Lowest level of a nonomino with free and repulsive walls

· · A ·
B C D ·
E F G H
I · · ·

In the union of these 9 unit squares, a particle has the energy ∫|∇ψ|² + ∮αψ², so that ∂ψ/∂n + αψ = 0 on the boundary. Here α = 2 along the right of I and the right of AD; and α = 0 (free, or Neumann) on every other wall. Bound the lowest eigenvalue λ, in the continuum. Which shared edges matter most to the lower bound?

Bounds are rounded outwards (lower ones down, upper ones up). Gaps and losses come from the printed bounds.

A constant ψ gives λ ≤ (2×3)/9 = 2/3. Along a straight run of squares, the energy per unit probability is at least the lowest level of an interval with the same length and end coefficients.

direction | runs | length | α at the ends | level ≥
along x | A, I | 1 | 0, 2 | 1.159
along x | BCD | 3 | 0, 2 | 0.202
along x | EFGH | 4 | 0, 0 | 0
along y | ADG, BEI | 3 | 0, 0 | 0
along y | CF | 2 | 0, 0 | 0
along y | H | 1 | 0, 0 | 0

No square's two runs are cheaper than E's, so slicing gives only λ ≥ 0.

From above, try a piecewise bilinear ψ with these corner values:

 ·  ·  5  3  ·
16 15 10  3  ·
14 14 12  9 14
11  9 13 13 13
 9  3  ·  ·  ·

Summed over A to I, ∫|∇ψ|² = (184 + 16 + 84 + 262 + 106 + 66 + 60 + 76 + 208)/6 = 177 and ∫ψ² = (1078 + 7840 + 5892 + 2728 + 5236 + 5208 + 4998 + 5434 + 2404)/36 = 6803/6. The integral of ψ² is 87 where α = 2. So λ ≤ 2106/6803 ≤ 0.3096.

Hersch's method gives each shared edge its own number p, and adds p∫ψ² over that edge to the energy on one side and −p∫ψ² on the other, which changes nothing in total. Each square then separates into intervals with these Robin coefficients at their ends (α at walls), and λ is at least the lowest square's level. The table gives each interval's two coefficients and its ground state, with rounded constants and coordinates measured within the square, and adds up the exact levels, each rounded down.

square | x ends: ground state | y ends: ground state | level ≥
A | (0, 2): cos(1.08x) | (−0.72, 0): cosh(0.965(1−y)) | 1.159 − 0.931 = 0.228
B | (0, 0.08): cos(0.279x) | (0.15, 0): cos(0.378(1−y)) | 0.077 + 0.142 = 0.219
C | (−0.08, 0.38): cos(0.495x + 0.16) | (−0.03, 0): cosh(0.174(1−y)) | 0.244 − 0.031 = 0.213
D | (−0.38, 2): sin(0.742(1−x) + 0.36) | (−0.62, 0.72): sinh(0.579(1−y) + 1.1) | 0.550 − 0.336 = 0.214
E | (0, −0.16): cosh(0.411x) | (0.72, −0.15): cos(0.622y − 0.86) | −0.169 + 0.386 = 0.217
F | (0.16, 0.04): cos(0.440x − 0.35) | (0, 0.03): cos(0.172y) | 0.193 + 0.029 = 0.222
G | (−0.04, −0.23): cosh(0.535x − 0.075) | (0, 0.62): cos(0.715y) | −0.287 + 0.510 = 0.223
H | (0.23, 0): cos(0.462(1−x)) | (0, 0): 1 | 0.213
I | (0, 2): cos(1.08x) | (0, −0.72): cosh(0.965y) | 1.159 − 0.931 = 0.228

Hence λ ≥ 0.213, set by C and H. Subdividing tightens this. Each row below uses the optimal p on its grid for the lower bound, and Rayleigh–Ritz with piecewise biquadratic functions for the upper one. Graded parts grow as 1:3:5:… from both ends.

parts per side | numbers p | functions | lower | upper | gap/upper | time
1 | 10 | 53 | 0.219 | 0.267 | 18% | 7 ms
2 equal | 56 | 177 | 0.239 | 0.261 | 8.4% | 20 ms
4 graded | 256 | 641 | 0.2513 | 0.2573 | 2.3% | 30 ms
8 graded | 1088 | 2433 | 0.2551 | 0.2567 | 0.62% | 90 ms
16 graded | 4480 | 9473 | 0.25617 | 0.25659 | 0.16% | 0.5 s

The undivided squares give 0.2191 with optimal p. Here one edge at a time is held at p = 0, a plain Neumann cut, and the others are re-optimized.

edge | size of its best p | λ ≥ | loss
G–H | 0.24 | 0 | 0.2191
E–I | 0.73 | 0.1336 | 0.0855
D–G | 0.62 | 0.1497 | 0.0694
A–D | 0.73 | 0.1898 | 0.0293
C–D | 0.38 | 0.1900 | 0.0291
B–E | 0.15 | 0.2100 | 0.0091
E–F | 0.16 | 0.2120 | 0.0071
B–C | 0.08 | 0.2163 | 0.0028
F–G | 0.04 | 0.2185 | 0.0006
C–F | 0.03 | 0.2190 | 0.0001

The largest p, 0.73 at A–D (tied with one other), isn't the most needed: its two squares hold 8.3% of the best trial state, and those of G–H hold 30%.